Ground-state bootstrap of a soft mode with two components

On the whole of ℝ², with ħ = 1, H = ½(p_x² + p_y²) + V and
  V = 0.5(x² + y²) + (x² + y²)² − 0.5x²y² + 0.5(x² + y²)³.
Bound the ground energy E₀ on both sides.

Bounds, including derived ones, are rounded outwards (lower ones down, upper ones up). Widths, growth factors and percentages come from the printed numbers, and keep two significant digits.

Expanded, V = 0.5x⁶ + 1.5x⁴y² + 1.5x²y⁴ + 0.5y⁶ + x⁴ + 1.5x²y² + y⁴ + 0.5x² + 0.5y². The ground state is invariant under y → −y, x → −x and (x, y) → (y, x). The partial derivatives of V are
  V_x = 3x⁵ + 6x³y² + 3xy⁴ + 4x³ + 3xy² + x
  V_y = 3x⁴y + 6x²y³ + 3y⁵ + 3x²y + 4y³ + y
Stationarity, ⟨[H, O]⟩ = 0, gives
  O = xp_x: ⟨p_x²⟩ = 3⟨x⁶⟩ + 6⟨x⁴y²⟩ + 3⟨x²y⁴⟩ + 4⟨x⁴⟩ + 3⟨x²y²⟩ + ⟨x²⟩
So E₀ = ⟨ε⟩, with ε = 2x⁶ + 6x⁴y² + 6x²y⁴ + 2y⁶ + 3x⁴ + 4.5x²y² + 3y⁴ + x² + y².

Every state has ⟨O†O⟩ ≥ 0, and the ground state also has ⟨O†[H, O]⟩ ≥ 0, as O cannot lower its energy. For O = ∂_x + W, with a polynomial W, these are ⟨P⟩ ≥ 0 and ⟨N⟩ ≥ 0, where
  P = xV_x + W² − W_x, N = ½V_xx − 2WV_x + 0.5|∇W|², and likewise in the other variables.

From below:
  O = ∂_x + 1.9x + 0.74x³ + 0.64xy²: P₁ = 3.5476x⁶ + 6.9472x⁴y² + 3.4096x²y⁴ + 6.812x⁴ + 5.432x²y² + 2.39x² − 0.64y² − 1.9
  O = ∂_y + 1.9y + 0.64x²y + 0.74y³: P₂ = 3.4096x⁴y² + 6.9472x²y⁴ + 3.5476y⁶ + 5.432x²y² + 6.812y⁴ − 0.64x² + 2.39y² − 1.9
  ε − 0.493P₁ − 0.493P₂ = 0.2510332x⁶ + 0.8940976x⁴y² + 0.8940976x²y⁴ + 0.2510332y⁶ − 0.358316x⁴ − 0.855952x²y² − 0.358316y⁴ + 0.13725x² + 0.13725y² + 1.8734
This equals 1.8734 + Σ vᵀGv, where the positive pivots of G's Gaussian elimination show that it is a sum of squares:
  v = (xy², x³, x), G = [0.3700976, 0.2620488, −0.213976; 0.2620488, 0.2510332, −0.179158; −0.213976, −0.179158, 0.13725], pivots ≈ 0.37, 0.065, 0.0019
  v = (y³, x²y, y), G = [0.2510332, 0.262, −0.179158; 0.262, 0.37, −0.214; −0.179158, −0.214, 0.13725], pivots ≈ 0.25, 0.097, 0.0018
Hence E₀ ≥ 1.8734.

From above:
  O = ∂_x + 3.2x: N₃ = −19.2x⁶ − 38.4x⁴y² − 19.2x²y⁴ − 18.1x⁴ − 10.2x²y² + 1.5y⁴ − 0.4x² + 1.5y² + 5.62
  O = ∂_y + 3.2y: N₄ = −19.2x⁴y² − 38.4x²y⁴ − 19.2y⁶ + 1.5x⁴ − 10.2x²y² − 18.1y⁴ + 1.5x² − 0.4y² + 5.62
  −ε − 0.17N₃ − 0.17N₄ = 1.264x⁶ + 3.792x⁴y² + 3.792x²y⁴ + 1.264y⁶ − 0.178x⁴ − 1.032x²y² − 0.178y⁴ − 1.187x² − 1.187y² − 1.9108
This equals −2.51 + Σ vᵀGv:
  v = (y², x², 1), G = [1.806, 1.224, −1.0195; 1.224, 0.892, −0.711; −1.0195, −0.711, 0.5992], pivots ≈ 1.8, 0.062, 0.017
  v = (x³, x), G = [1.264, −0.535; −0.535, 0.235], pivots ≈ 1.3, 0.0086
  v = (y³, x²y, y), G = [1.264, 1.896, −0.992; 1.896, 3.792, −1.74; −0.992, −1.74, 0.852], pivots ≈ 1.3, 0.95, 0.0065
Hence E₀ ≤ 2.51.

From above:
  O = ∂_x − 0.6x + 3.7x³ + 3xy²: P₅ = 16.69x⁶ + 28.2x⁴y² + 12x²y⁴ − 0.44x⁴ − 0.6x²y² − 9.74x² − 3y² + 0.6
  O = ∂_x + 2.8x: N₆ = −16.8x⁶ − 33.6x⁴y² − 16.8x²y⁴ − 14.9x⁴ − 7.8x²y² + 1.5y⁴ + 0.4x² + 1.5y² + 4.42
  O = ∂_y − 0.6y + 3x²y + 3.7y³: P₇ = 12x⁴y² + 28.2x²y⁴ + 16.69y⁶ − 0.6x²y² − 0.44y⁴ − 3x² − 9.74y² + 0.6
  O = ∂_y + 2.8y: N₈ = −16.8x⁴y² − 33.6x²y⁴ − 16.8y⁶ + 1.5x⁴ − 7.8x²y² − 14.9y⁴ + 1.5x² + 0.4y² + 4.42
  −ε − 0.11P₅ − 0.23N₆ − 0.11P₇ − 0.23N₈ = 0.0281x⁶ + 1.17x⁴y² + 1.17x²y⁴ + 0.0281y⁶ + 0.1304x⁴ − 0.78x²y² + 0.1304y⁴ − 0.0356x² − 0.0356y² − 2.1652
This equals −2.19 + Σ vᵀGv:
  v = (y², x², 1), G = [0.1544, 0.05, −0.0418; 0.05, 0.1544, −0.0418; −0.0418, −0.0418, 0.0248], pivots ≈ 0.15, 0.14, 0.0077
  v = (xy², x³, x), G = [1.11, 0.035, −0.22; 0.035, 0.0281, −0.012; −0.22, −0.012, 0.048], pivots ≈ 1.1, 0.027, 0.0034
  v = (y³, x²y, y), G = [0.0281, 0.03, −0.012; 0.03, 1.1, −0.22; −0.012, −0.22, 0.048], pivots ≈ 0.028, 1.1, 0.0027
Hence E₀ ≤ 2.19.

Give weight 1 to x and y and weight 3 to each momentum. Both conditions, for all O up to a total weight, and stationarity, for products of two such O, form a semidefinite program in the moments. Its least and greatest ⟨H⟩ bound E₀, and its duals are checked exactly. The width between the bounds is relative to the zero-point energy, E₀ − min V ≈ 1.90.

constraints | free moments | lower | upper | width | seconds
⟨V⟩ with position moments only | 5 | −0.0001 | none | — | 0.02
weight 3, without ⟨O†[H, O]⟩ ≥ 0 | 5 | 1.877 | none | — | 0.03
weight 3 (12 operators) | 7 | 1.877 | 2.15 | 0.14 | 0.06
weight 4 (21 operators) | 12 | 1.8903 | 1.9032 | 0.0068 | 0.1
weight 5 (33 operators) | 18 | 1.89988 | 1.90044 | 2.9×10⁻⁴ | 0.1
weight 6 (51 operators) | 24 | 1.9003207 | 1.9003299 | 4.8×10⁻⁶ | 0.2
weight 7 (75 operators) | 33 | 1.90032709 | 1.90032711 | 1.1×10⁻⁸ | 0.4

Trial states give E₀ ≤ 1.9082 (Hartree product) and E₀ ≤ 1.90032711 (44 oscillator states a variable). The bootstrap's upper bound passes the first at weight 4.

With constraints left out at weight 5, each bound's distance from the opposite end of the best interval, [1.90032709, 1.90032711], grows by the factor in brackets:

restriction | lower | upper
momenta appear in no product | 1.8983 (×4.5) | 2.13 (×2000)
no O above weight 3 mixes variables | 1.8926 (×17) | 1.966 (×580)
⟨O†O⟩ only without momenta | 1.34 (×1300) | 1.929 (×250)
⟨O†[H, O]⟩ ≥ 0 only to weight 4, stationarity kept | 1.89988 (×1.0) | 1.9032 (×25)
⟨O†O⟩ only to weight 4 | 1.8924 (×18) | 1.90131 (×8.7)

The same constraints bound other means. The further columns are uncertified.

mean of | certified at weight 5 | a loose optimum at weight 3, without ⟨O†[H, O]⟩ ≥ 0 | Hartree product state
x² | [0.20422, 0.20445] | 0.20 | 0.20
x²y² | [0.03837, 0.03848] | 0.042 | 0.041
x⁴ | [0.11411, 0.11439] | 0.12 | 0.11
p_x² | [1.25107, 1.25171] | 1.23 | 1.26

The covariance of x² and y² is in [−0.00343, −0.00322], so they are anticorrelated. O = x − 0.1x³ − 0.09xy² has zero mean, ⟨O[H, O]⟩ ≤ 0.4277 and ⟨O²⟩ ≥ 0.1759, so E₁ − E₀ ≤ 2.432 (diagonalization gives 2.429). A Gaussian with variances 0.19 and 0.19 gives E₀ ≤ 1.9412, above the best upper bound by 2.2% of the zero-point energy.